Bose–Bose mixture on the edge-centred diamond lattice at filling 1/2 + 1/2

Each site of the infinite edge-centred diamond lattice (a B site divides each bond of a diamond lattice of A sites) holds any number of bosons a and b, with n = n_a + n_b. An A site (1/3 of all) has 4 neighbours, and a B site has 2 neighbours.
H = −Σ_⟨ij⟩ K_ij + Σ u_i, with K_ij = a_i†a_j + ¼b_i†b_j + h.c. and u = 15n_a(n_a − 1) + 15n_b(n_b − 1) + 60n_a n_b.
Bound e, the lowest energy per site at mean density ⟨n_a⟩ = 1/2 and ⟨n_b⟩ = 1/2.

Bounds and percentage ranges are rounded outwards (lower ends down, upper ends up). Gaps and other percentages come from the printed numbers.

Anderson's bound writes H as a sum of overlapping cluster Hamiltonians h, each at least its lowest level. A chemical potential handles the density: replacing u by v = u − 13.39n_a − 13.82n_b shifts e by −13.605. Each h conserves N = Σ n, so small N can be diagonalized (levels at or near the minimum are rounded down, to certified floors). For the tail of large N, h is bounded by a sum of one-site floors, since K_ij ≤ κ_i + κ_j with κ = n_a + ¼n_b, and minimizing over the composition gives u ≥ 15n² − 15n. Of the coefficients of n_a and n_b, the lower is used for n.
A bond, from A to B, has h = −K₁₂ + ¼v₁ + ½v₂. On |0, ab⟩, |b, a⟩, |a, b⟩, |ab, 0⟩ it is [16.395, −1/4, −1, 0; −1/4, −10.15, 0, −1; −1, 0, −10.2575, −1/4; 0, −1, −1/4, 8.1975]. For N = 0…2 the lowest levels, with their (N_a, N_b), are 0, −6.971 (1, 0), −10.38789 (2, 0). For whole n the floor is 3.75n² − 8.0975n ≥ 5n − 11.195 on A and 7.5n² − 15.195n ≥ 5n − 12.695 on B, so h ≥ 5N − 23.89, which is at least −8.89 from N = 3 on. So e ≥ 13.605 + 4/3 × (−10.38789) ≥ −0.2456.

For the star of bonds around an A site, let h be 0.91u − 12.38n_a − 12.57n_b at the centre, plus the mean of 0.36u − 2.48n_a − 2.62n_b − 2.2K over its 4 neighbours. For N = 0…7 the lowest levels, with their (N_a, N_b), are 0, −12.5763 (0, 1), −13.3432 (2, 0), −14.0906 (3, 0), −14.7182 (4, 0), −15.21076 (5, 0), −13.5733 (6, 0), −11.7033 (7, 0). For whole n the floor is 13.65n² − 28.23n ≥ 1.8n − 16.38 on the centre and 1.35n² − 2.52n ≥ 1.8n − 3.24 on each of 4 tips, so h ≥ 1.8N − 29.34, which is at least −14.94 from N = 8 on.
For the star of bonds around a B site, let h be 0.82u − 11.67n_a − 11.8n_b at the centre, plus the mean of 0.045u − 0.265n_a − 0.27n_b − 0.9K over its 2 neighbours. For N = 0…6 the lowest levels, with their (N_a, N_b), are 0, −11.8022 (0, 1), −11.9464 (1, 1), −12.07891 (2, 1), −11.6667 (4, 0), −11.109 (5, 0), −10.0582 (6, 0). For whole n the floor is 12.3n² − 24.87n ≥ 0.9n − 13.47 on the centre and 0.3375n² − 0.92n ≥ 0.9n − 2.4225 on each of 2 tips, so h ≥ 0.9N − 18.315, which is at least −12.015 from N = 7 on.
The stars add up to H with u replaced by u − 12.91n_a − 13.11n_b, so e ≥ 13.01 + 1/3 × (−15.21076) + 2/3 × (−12.07891) ≥ −0.1129.

Trial states bound e from above. The best Gutzwiller product of one-site states that was found without phase separation has n = 1. On-site energy 0 and hopping 0 give e ≤ 0.0000. Products of clusters of 2 and 1 sites, holding 1/4 of the bonds, give −0.0338. Those of 3 sites, holding 1/2 of the bonds, give −0.0470. Separating the species, each at density 1, in a Mott state dressed with particle–hole pairs, gives 1/2 × (−0.1740) + 1/2 × (−0.0110), or e ≤ −0.0925.

In the table, a cluster's bonds first have equal weights within a class, each with its share of its ends. Then each u, n_a, n_b and bond gets its own weight. The chemical potential is optimized for every entry. Sectors up to the listed N (lower for a row's smaller clusters) are certified one by one, on symmetric states, which hold the lowest level by Perron–Frobenius. A double star is a bond and every bond that touches it. An asterisk means that the tail's floor is reached, so a higher N could do better. Gaps from the reweighted bounds to −0.0925 are relative to T = 0.181, the size of the retained hopping energy in the phase-separated state.
clusters | sites | N ≤ | states in the largest sector | e ≥ (equal) | e ≥ (reweighted) | gap | seconds
bonds | 2 | 18 | 100 | −0.2449 | −0.2449 | 84% | 1
pairs of adjacent bonds | 3, 3 | 6 | 52 | −0.1848 | −0.1412 | 27% | 0.5
stars | 5, 3 | 9 | 581 | −0.1433 | −0.1112 | 10% | 1
double stars | 6 | 11 | 24955 | −0.1254 | −0.1014* | 4.9% | 70

For the double stars, leaving the weights of n, of u or of the bonds unoptimized gives −0.1147, −0.1228 or −0.1128. With all weights free, also making equivalent sites agree on every P(n) up to n = 4 gives −0.1004. Thus −0.1004 ≤ e ≤ −0.0925, and the Gutzwiller bound is too high by 51% to 56% of T.

With the hopping scaled by s, using reweighted stars (the Gutzwiller bound stays at 0):
s | e ≥
1/4 | −0.0062
1/2 | −0.0257
3/4 | −0.0602
5/4 | −0.1801
3/2 | −0.2679
2 | −0.5024 (limited by the tail)
As e is concave in s, the true hopping energy at s = 1 is at least (−0.1801 + 0.0925)/0.25 = −0.3504 and at most (−0.0925 + 0.0257)/0.5 = −0.1336.